Two-electron density-matrix bounds for NO²⁺ at 1.8 Å, (5e, 6o)

The bond is stretched from 1.07 to 1.8 Å. H is the Coulomb Hamiltonian of 5 electrons in the 6 natural orbitals of a ²B₂ CASSCF/cc-pVDZ solution, with 4 inner orbitals (4 a₁) kept full. This finite model is defined by its integrals in double precision, and its lower bounds say nothing about the continuum.

Orbitals (C2v labels; main atomic weights; outer means beyond the valence shells):
1 (a₁): σ; O 2p 54%, N 2p 43%
2 (b₁): π; O 2p 52%, N 2p 47%
3 (b₂): O 2pπ
4 (b₁): π*; N 2p 52%, O 2p 47%
5 (a₁): σ*; N 2p 54%, O 2p 42%
6 (b₂): partly outer π

The determinant Φ with occupations |221000⟩ and unpaired spins up lies at −127.5720 hartree. E is H's lowest doublet eigenvalue, in millihartree (mEh) from there, and −E will be called the correlation energy. How closely does each positivity condition bound E, and what does it forbid?

Energy bounds are rounded outwards (lower ones down, upper ones up). The gaps and percentages that follow come from the printed numbers, and are rounded down where marked ≥.

⟨H⟩ is linear in the one- and two-electron density matrices (the moments), so its minimum under conditions that every state obeys is a lower bound, here certified in interval arithmetic. The minimizing moments are called the optimum. With annihilators a, occupations n = a†a and their total N, ⟨B†B⟩ ≥ 0 for any linear combination B of monomials aa (D), a†a† (Q) or a†a (G). For aaa (T1) or a†aa (T2), the three-electron terms cancel in ⟨B†B + BB†⟩ ≥ 0. With S_z = S = 1/2, the sum rules are ⟨X(N↑ − 3)⟩ = ⟨X(N↓ − 2)⟩ = ⟨XS₊⟩ = 0 for X = 1 or a†a. They fix 3 ↑↑, 6 ↑↓ and 1 ↓↓ electron pairs, and 3, 12 and 6 hole pairs. The 276 distinct moments fill blocks of these sizes.
operators | A₁ | A₂ | B₁ | B₂
D, Q, ΔS_z = 0 | 12 | 8 | 8 | 8
D, Q, ΔS_z = ±1 | 3 | 4 | 4 | 4
G, ΔS_z = 0 | 24 | 16 | 16 | 16
G, ΔS_z = ±1 | 12 | 8 | 8 | 8
T1, ΔS_z = ±1/2 | 22 | 24 | 22 | 22
T1, ΔS_z = ±3/2 | 4 | 8 | 4 | 4
T2, ΔS_z = ±1/2 | 78 | 72 | 78 | 78
T2, ΔS_z = ±3/2 | 22 | 24 | 22 | 22

H couples Φ by V = 286 mEh to a function with occupations |201200⟩ that lies Δ = 167 above it, so those two alone reach about Δ/2 − √(V² + Δ²/4) = −214. Full CI (54 ²B₂ functions) gives a state Ψ with the leading weights |221000⟩ 0.419, |201200⟩ 0.185, |211100⟩ 0.152, |111110⟩ 0.067, |021020⟩ 0.053, |001220⟩ 0.040 and occupations 1.638, 1.262, 0.997, 0.738, 0.362, 0.003. With such a weight, Φ may lie well above the Hartree–Fock determinant, which would make relative gaps look smaller. Ψ proves E ≤ −380.490 and is numerically exact, so a lower bound's gap to that is its own slack. Among cheaper upper bounds, CISD (23 functions) gives −309, CISDT (44 functions) gives −342 and CISDTQ (53 functions) gives −380.296, with excitations counted by orbital occupations.

In the ladder, Pauli caps each spin orbital at one electron. An eigenvalue is the least value of a condition's mean square over B with coefficients of norm 1, and the last column has those below −10⁻⁵ of the next two conditions, at each optimum.
conditions | E ≥ | gap | gap over −E | seconds | eigenvalues
D | −1910 | 1529.51 | 402% | 0.05 | Q −1.5, G −3.8
D+Pauli | −1882 | 1501.51 | 395% | 0.05 | Q −1.0, G −2.7
DQ | −1410 | 1029.51 | 271% | 0.08 | G −1.3, T1 −0.49
DG | −392.55 | 12.06 | 3.2% | 0.09 | Q −0.043, T1 −0.048
DQG | −390.63 | 10.14 | 2.7% | 0.1 | T1 −0.027, T2 −0.039
DQG+T1 | −384.73 | 4.24 | 1.1% | 0.2 | T2 −0.010
DQG+T2 | −381.572 | 1.082 | 0.28% | 0.9 | T1 −0.00019
DQG+T1+T2 | −381.557 | 1.067 | 0.28% | 0.9 | –

D alone lets orbital 3 [O 2pπ] hold 2.43 electrons, and Pauli closes 1.8% of the D gap.

The D+Pauli optimum violates Q, for example on orbital 3 [O 2pπ]. For B = a†₃↑a†₃↓, B†B = (1−n₃↑)(1−n₃↓) = 1 − n₃↑ − n₃↓ + n₃↑n₃↓ has the mean 0.003 in Ψ, but −0.941 in that optimum. In all, Q closes 31% of the D+Pauli gap. Imposing this inequality alone gives E ≥ −1832, or 11% of the gain from Q.

The DQ optimum violates G, for example on orbitals 2 [π], 3 [O 2pπ] and 4 [π*]. Take B₁ = a†₄↑a₃↓ and B₂ = a†₂↑a₃↓.
rounded mean of | Ψ | DQ
B₁†B₁ = n₃↓(1−n₄↑) = n₃↓ − n₃↓n₄↑ | 0.023 | 0.167
B₂†B₂ = (1−n₂↑)n₃↓ = n₃↓ − n₂↑n₃↓ | 0.013 | 0.134
B₁†B₂ = −n₃↓a†₂↑a₄↑ | −0.001 | 0.253
In the last column the cross term's size exceeds the Cauchy–Schwarz limit √(0.167×0.134) = 0.150. For B = B₁ − B₂, ⟨B†B⟩ = 0.167 + 0.134 − 2×0.253 = −0.205, against 0.038 in Ψ. In all, G closes 99.0% of the DQ gap. Imposing this 2×2 block alone gains next to nothing. All of G on these 3 orbitals gives E ≥ −1396, or 1.4% of the gain from G.

The DG optimum violates Q, for example on orbitals 1 [σ], 2 [π], 4 [π*] and 5 [σ*]. Take B₁ = a†₅↑a†₅↓, B₂ = a†₄↑a†₄↓, B₃ = a†₂↑a†₂↓ and B₄ = a†₁↑a†₁↓.
rounded mean of | Ψ | DG
B₁†B₁ = (1−n₅↑)(1−n₅↓) = 1 − n₅↑ − n₅↓ + n₅↑n₅↓ | 0.757 | 0.801
B₂†B₂ = (1−n₄↑)(1−n₄↓) = 1 − n₄↑ − n₄↓ + n₄↑n₄↓ | 0.508 | 0.538
B₃†B₃ = (1−n₂↑)(1−n₂↓) = 1 − n₂↑ − n₂↓ + n₂↑n₂↓ | 0.246 | 0.237
B₄†B₄ = (1−n₁↑)(1−n₁↓) = 1 − n₁↑ − n₁↓ + n₁↑n₁↓ | 0.119 | 0.137
B₁†B₂ = a₅↓a₅↑a†₄↑a†₄↓ = a†₄↑a†₄↓a₅↓a₅↑ | 0.011 | 0.042
B₁†B₃ = a₅↓a₅↑a†₂↑a†₂↓ = a†₂↑a†₂↓a₅↓a₅↑ | −0.014 | −0.026
B₁†B₄ = a₅↓a₅↑a†₁↑a†₁↓ = a†₁↑a†₁↓a₅↓a₅↑ | −0.297 | −0.321
B₂†B₃ = a₄↓a₄↑a†₂↑a†₂↓ = a†₂↑a†₂↓a₄↓a₄↑ | −0.352 | −0.354
B₂†B₄ = a₄↓a₄↑a†₁↑a†₁↓ = a†₁↑a†₁↓a₄↓a₄↑ | −0.015 | −0.058
B₃†B₄ = a₂↓a₂↑a†₁↑a†₁↓ = a†₁↑a†₁↓a₂↓a₂↑ | 0.011 | −0.006
For B = B₁ + 2B₂ + 3B₃ + 3B₄, the last column gives ⟨B†B⟩ = 0.801 + 4×0.538 + 9×0.237 + 9×0.137 + 4×0.042 − 6×0.026 − 6×0.321 − 12×0.354 − 12×0.058 − 18×0.006 = −0.647, against 0.046 in Ψ. In all, Q closes 16% of the DG gap. Imposing this 4×4 block alone gives E ≥ −391.98, or 30% of the gain from Q. All of Q on these 4 orbitals gives E ≥ −391.31, or 65% of that gain.

The DQG optimum violates T1, for example on orbitals 1 [σ], 3 [O 2pπ] and 5 [σ*]. Take B₁ = a₃↓a₁↓a₁↑ and B₂ = a₅↓a₃↑a₁↓ (braces are anticommutators).
rounded mean of | Ψ | DQG
{B₁†, B₁} = n₁↑n₁↓n₃↓ + (1−n₁↑)(1−n₁↓)(1−n₃↓) = 1 − n₁↑ − n₁↓ − n₃↓ + n₁↑n₁↓ + n₁↑n₃↓ + n₁↓n₃↓ | 0.204 | 0.202
{B₂†, B₂} = n₁↓n₃↑n₅↓ + (1−n₁↓)(1−n₃↑)(1−n₅↓) | 0.059 | 0.016
{B₁†, B₂} = −[n₁↓ + (1−n₁↓)]a†₁↑a†₃↓a₅↓a₃↑ = −a†₁↑a†₃↓a₅↓a₃↑ | 0.106 | 0.088
In the last column the cross term's size exceeds the Cauchy–Schwarz limit √(0.202×0.016) = 0.057. For B = B₁ − 2B₂, ⟨B†B + BB†⟩ = 0.202 + 4×0.016 − 4×0.088 = −0.086, against 0.016 in Ψ. In all, T1 closes 58% of the DQG gap. Imposing this 2×2 block alone gives E ≥ −390.41, or 3.7% of the gain from T1. All of T1 on these 3 orbitals gives E ≥ −389.07, or 26% of that gain.

The DQG optimum violates T2, for example on orbitals 1 [σ], 2 [π], 4 [π*] and 5 [σ*]. Take B₁ = a†₅↓a₄↑a₁↓ and B₂ = a†₅↓a₅↑a₂↓.
rounded mean of | Ψ | DQG
{B₁†, B₁} = n₁↓n₄↑(1−n₅↓) + (1−n₁↓)(1−n₄↑)n₅↓ = n₅↓ + n₁↓n₄↑ − n₁↓n₅↓ − n₄↑n₅↓ | 0.383 | 0.409
{B₂†, B₂} = n₂↓n₅↑(1−n₅↓) + (1−n₂↓)(1−n₅↑)n₅↓ | 0.077 | 0.020
{B₁†, B₂} = [(1−n₅↓) + n₅↓]a†₁↓a†₄↑a₅↑a₂↓ = a†₁↓a†₄↑a₅↑a₂↓ | −0.143 | −0.124
In the last column the cross term's size exceeds the Cauchy–Schwarz limit √(0.409×0.020) = 0.090. For B = B₁ + 3B₂, ⟨B†B + BB†⟩ = 0.409 + 9×0.020 − 6×0.124 = −0.155, against 0.218 in Ψ. In all, T2 closes 89% of the DQG gap. Imposing this 2×2 block alone gives E ≥ −390.53, or 1.1% of the gain from T2. All of T2 on these 4 orbitals gives E ≥ −386.02, or 51% of that gain.

The DQG+T1 optimum violates T2, for example on orbitals 1 [σ], 3 [O 2pπ], 5 [σ*] and 6 [partly outer π]. Take B₁ = a†₃↑a₆↓a₁↓, B₂ = a†₆↑a₃↓a₁↓ and B₃ = a†₆↑a₆↓a₅↓.
rounded mean of | Ψ | DQG+T1
{B₁†, B₁} = n₁↓(1−n₃↑)n₆↓ + (1−n₁↓)n₃↑(1−n₆↓) = n₃↑ − n₁↓n₃↑ + n₁↓n₆↓ − n₃↑n₆↓ | 0.14351 | 0.14443
{B₂†, B₂} = n₁↓n₃↓(1−n₆↑) + (1−n₁↓)(1−n₃↓)n₆↑ | 0.10302 | 0.09995
{B₃†, B₃} = n₅↓(1−n₆↑)n₆↓ + (1−n₅↓)n₆↑(1−n₆↓) | 0.00120 | 0.00172
{B₁†, B₂} = −[n₁↓ + (1−n₁↓)]a†₆↑a†₆↓a₃↓a₃↑ = −a†₆↑a†₆↓a₃↓a₃↑ | 0.00000 | 0.00186
{B₁†, B₃} = [n₆↓ + (1−n₆↓)]a†₁↓a†₆↑a₅↓a₃↑ = a†₁↓a†₆↑a₅↓a₃↑ | −0.01021 | −0.01608
{B₂†, B₃} = [(1−n₆↑) + n₆↑]a†₁↓a†₃↓a₆↓a₅↓ = a†₁↓a†₃↓a₆↓a₅↓ | −0.00343 | −0.00632
For B = B₁ + B₂ + 10B₃, the last column gives ⟨B†B + BB†⟩ = 0.14443 + 0.09995 + 100×0.00172 + 2×0.00186 − 20×0.01608 − 20×0.00632 = −0.02790, against 0.09373 in Ψ. In all, T2 closes 75% of the DQG+T1 gap. Imposing this 3×3 block alone gives E ≥ −384.70, or 0.9% of the gain from T2. All of T2 on these 4 orbitals gives E ≥ −384.57, or 5.0% of that gain.

The optima's moments, here and above, are uncertified. In this selection, n with no arrow counts both spins, and S is an orbital's spin.
rounded mean of | Ψ | DQG+T1+T2 | DQG+T1 | DQG | DQ
n₁ | 1.638 | 1.638 | 1.640 | 1.652 | 0.970
n₂ | 1.262 | 1.277 | 1.289 | 1.285 | 1.120
n₃ | 0.997 | 0.997 | 1.002 | 1.005 | 1.074
n₄ | 0.738 | 0.722 | 0.707 | 0.713 | 0.848
n₅ | 0.362 | 0.362 | 0.357 | 0.338 | 0.642
n₆ | 0.003 | 0.004 | 0.006 | 0.006 | 0.347
a†₄↑a†₄↓a₂↓a₂↑ | −0.352 | −0.350 | −0.349 | −0.350 | −0.395
a†₅↑a†₅↓a₁↓a₁↑ | −0.297 | −0.296 | −0.296 | −0.321 | −0.207
a†₄↑a†₄↓a₁↓a₁↑ | −0.015 | −0.011 | −0.014 | −0.025 | 0.029
S₃·S₄ | −0.089 | −0.085 | −0.075 | −0.093 | −0.081
S₂·S₃ | −0.085 | −0.085 | −0.080 | −0.110 | −0.067

So −381.557 ≤ E ≤ −380.490. CISD provably holds at least 309/390.63 ≥ 79.1% of the correlation energy by DQG, and 309/381.557 ≥ 80.9% by DQG+T1+T2.